Stretching zero-point energy of acetic formic anhydride

Consider the 9 bonds of acetic formic anhydride (SMILES CC(=O)OC=O), with the dihedrals O–C–O–C near 20° and O–C–O–C near 30°, leaving out all other motion: 1 is C–O (1.189 Å, a = 2.26 Å⁻¹); 2 is C–O (1.372 Å, a = 2.29 Å⁻¹); 3 is C–O (1.402 Å, a = 2.3 Å⁻¹); 4 is C–C (1.503 Å, a = 1.84 Å⁻¹); 5 is C–O (1.191 Å, a = 2.26 Å⁻¹); 6 is C–H (1.111 Å, a = 1.95 Å⁻¹); 7 is C–H (1.100 Å, a = 1.92 Å⁻¹); 8 is C–H (1.096 Å, a = 1.91 Å⁻¹); 9 is C–H (1.102 Å, a = 1.92 Å⁻¹). With Δrᵢ a bond's extension and aᵢ its Morse parameter, let xᵢ = aᵢΔrᵢ ∈ ℝ, pᵢ = −i∂/∂xᵢ and yᵢ = 1 − exp(−xᵢ). Wilson's kinetic matrix and B3LYP/def2-SVP force constants, rounded and without couplings under 0.4%, give symmetric matrices g and f. In cm⁻¹, H = p·gp + y·fy, with

p·gp = 12.6(p₁² + p₅²) + 12.9p₂² + 13p₃² + 9.51p₄² + 68.9p₆² + 66.8(p₇² + p₉²) + 66.1p₈² − 8.6p₁p₂ − 7.2p₁p₆ − 6p₂p₃ − 3.8p₂p₆ − 4p₃p₄ − 8p₃p₅ − 7.1p₄p₅ − 3.4p₄p₇ − 3.3(p₄p₈ + p₄p₉) − 3.6p₇p₈ − 3.1p₇p₉ − 3.5p₈p₉,
y·fy = 74000y₁² + 26300y₂² + 22000y₃² + 34700y₄² + 73200y₅² + 33600y₆² + 36600y₇² + 38000y₈² + 36300y₉² + 13000(y₁y₂ + y₃y₅) − 3200y₁y₃ + 420y₁y₄ + 2300y₁y₅ + 4600y₁y₆ + 6600y₂y₃ − 870y₂y₄ − 3100y₂y₅ + 3000y₂y₆ + 5300y₃y₄ − 630y₃y₆ + 7000y₄y₅ + 640y₄y₇ + 840y₄y₉ + 310y₇y₉.

Bound its lowest eigenvalue E. All claims are about this model, not about experiment.

Bounds, including any figure marked "at least", are rounded outwards (lower ones down, upper ones up); within lower bounds, ε and d·η/2 are rounded up, and the bonds' energies down. The percentages below come from the printed numbers.

Uncoupled, each bond would be a Morse oscillator with energy √(gᵢᵢfᵢᵢ) − gᵢᵢ/4, in all 962.459 + 579.244 + 531.540 + 572.076 + 957.225 + 1504.301 + 1546.911 + 1568.341 + 1540.490 = 9762.587. Since |2gᵢⱼpᵢpⱼ| ≤ ε(gᵢᵢpᵢ² + gⱼⱼpⱼ²) for ε = |gᵢⱼ|/√(gᵢᵢgⱼⱼ), and likewise for f, paying for the cross terms leaves the shares (0.539, 0.366, 0.275, 0.295, 0.362, 0.813, 0.88, 0.879, 0.883) of the gᵢᵢ and (0.744, 0.612, 0.552, 0.793, 0.716, 0.89, 0.986, 1, 0.983) of the fᵢᵢ. So E ≥ 609.78 + 274.48 + 207.46 + 277.14 + 487.79 + 1280.25 + 1441.79 + 1471.36 + 1436.02 = 7486.07, and with one quantum in bond 3 the next level is at least 7895.65.

Completing a square with any vector field F(x) gives p·gp ≥ div F − F·g⁻¹F. Take F = N(y − η) for a matrix N with diagonal d, so that div F = Σdᵢ(1 − yᵢ), and put η = f⁻¹d/2. What remains is a quadratic form, and

E ≥ tr N − d·η/2 whenever f − Nᵀg⁻¹N ⪰ 0.

For N = diag(770.7, 391.3, 317, 313.3, 666.3, 1425.6, 1480.9, 1494.3, 1477.5) that matrix has the pivots 19000, 10900, 10800, 21100, 19400, 1450, 3000, 2400, 2.97, and E ≥ 8336.9 − 64.59. The choice N = √(gf) makes the matrix vanish. Its trace is half the sum of the harmonic frequencies 853.0, 1087.4, 1131.2, 1876.9, 1944.0, 3040.9, 3059.2, 3150.1, 3201.9, which before their rounding is at least 9672.31. It has d = (943.09, 541.78, 488.70, 544.45, 933.17, 1517.34, 1562.96, 1584.31, 1556.54) and η = (0.00514, 0.00715, 0.00837, 0.00627, 0.00540, 0.0220, 0.0212, 0.0208, 0.0213), whose unrounded values give d·η/2 ≤ 76.96.

From above, take the product of exp(−bᵢ(1 − mᵢ)xᵢ + bᵢyᵢ), with b = (76.64, 45.15, 41.14, 60.41, 76.22, 22.08, 23.41, 23.98, 23.31) and means ⟨y⟩ = m = (0.00525, 0.00779, 0.00926, 0.00663, 0.0055, 0.022, 0.0212, 0.0209, 0.0213). Its energy is 4844.26 (kinetic) + 4844.07 (variances) + 78.31 (m·fm). Ritz's method multiplies it by polynomials in y. Each distance below is to the best opposite bound, 9595.35 or 9596.22, relative to the anharmonic correction 76.96.

method | bound | distance | time
N diagonal | ≥ 8272.31 | 1720% | 60 ms
N on bonds that meet (35 entries) | ≥ 9488.2 | 140% | 80 ms
N full (81 entries) | ≥ 9595.35 | 1.1% | 40 ms
degree 0 (1 function) | ≤ 9766.7 | 223% | 60 ms
degree 2 (55 functions) | ≤ 9613.2 | 23% | 70 ms
degree 4 (715 functions) | ≤ 9597.9 | 3.3% | 100 ms
degree 6 (5005 functions) | ≤ 9596.22 | 1.1% | 400 ms

Temple's inequality cannot start, since 7895.65 is 1700 below the trial energy. So 9595.35 ≤ E ≤ 9596.22 for acetic formic anhydride, and the uncoupled value is too high by at least 160.

Forcing some entries of N to zero, and maximizing its trace again, shows what the 5 kinds of pair with the largest |NᵢⱼNⱼᵢ| are worth; the loss is the fall in the lower bound. Couplings are relative to the geometric mean of the diagonal, and the correlation of the y's is the Ritz state's.

pairs | bonds | in g | in f | correlation | loss
(4,5) | C–C, C–O | −0.324 | 0.069 | −0.188 | 210
(1,2) | C–O, C–O | −0.337 | 0.147 | −0.241 | 140
(3,4) | C–O, C–C | −0.180 | 0.096 | −0.154 | 75
(3,5) | C–O, C–O | −0.313 | 0.162 | −0.234 | 120
(1,6) | C–O, C–H | −0.122 | 0.046 | −0.078 | 83

For other masses, recalculate the full N, and the Ritz value at degree 6 with b and m adapted to the new g. A deuteron on bond 6 makes g₆₆ = 37.12 and 9192.73 ≤ E ≤ 9193.62. A deuteron on bond 7 makes g₇₇ = 35.99 and 9185.89 ≤ E ≤ 9186.76. A deuteron on bond 8 makes g₈₈ = 35.61 and 9180.24 ≤ E ≤ 9181.10. A deuteron on bond 9 makes g₉₉ = 35.99 and 9187.63 ≤ E ≤ 9188.50. In this model deuterium therefore prefers bond 8 (C–H), by at least 4.7 cm⁻¹.

Gaps and ratios use the printed bounds unless stated. Intermediate decimals and uncertified values are each rounded from full precision. The final lower bound is that of the full N, kept to eight decimals.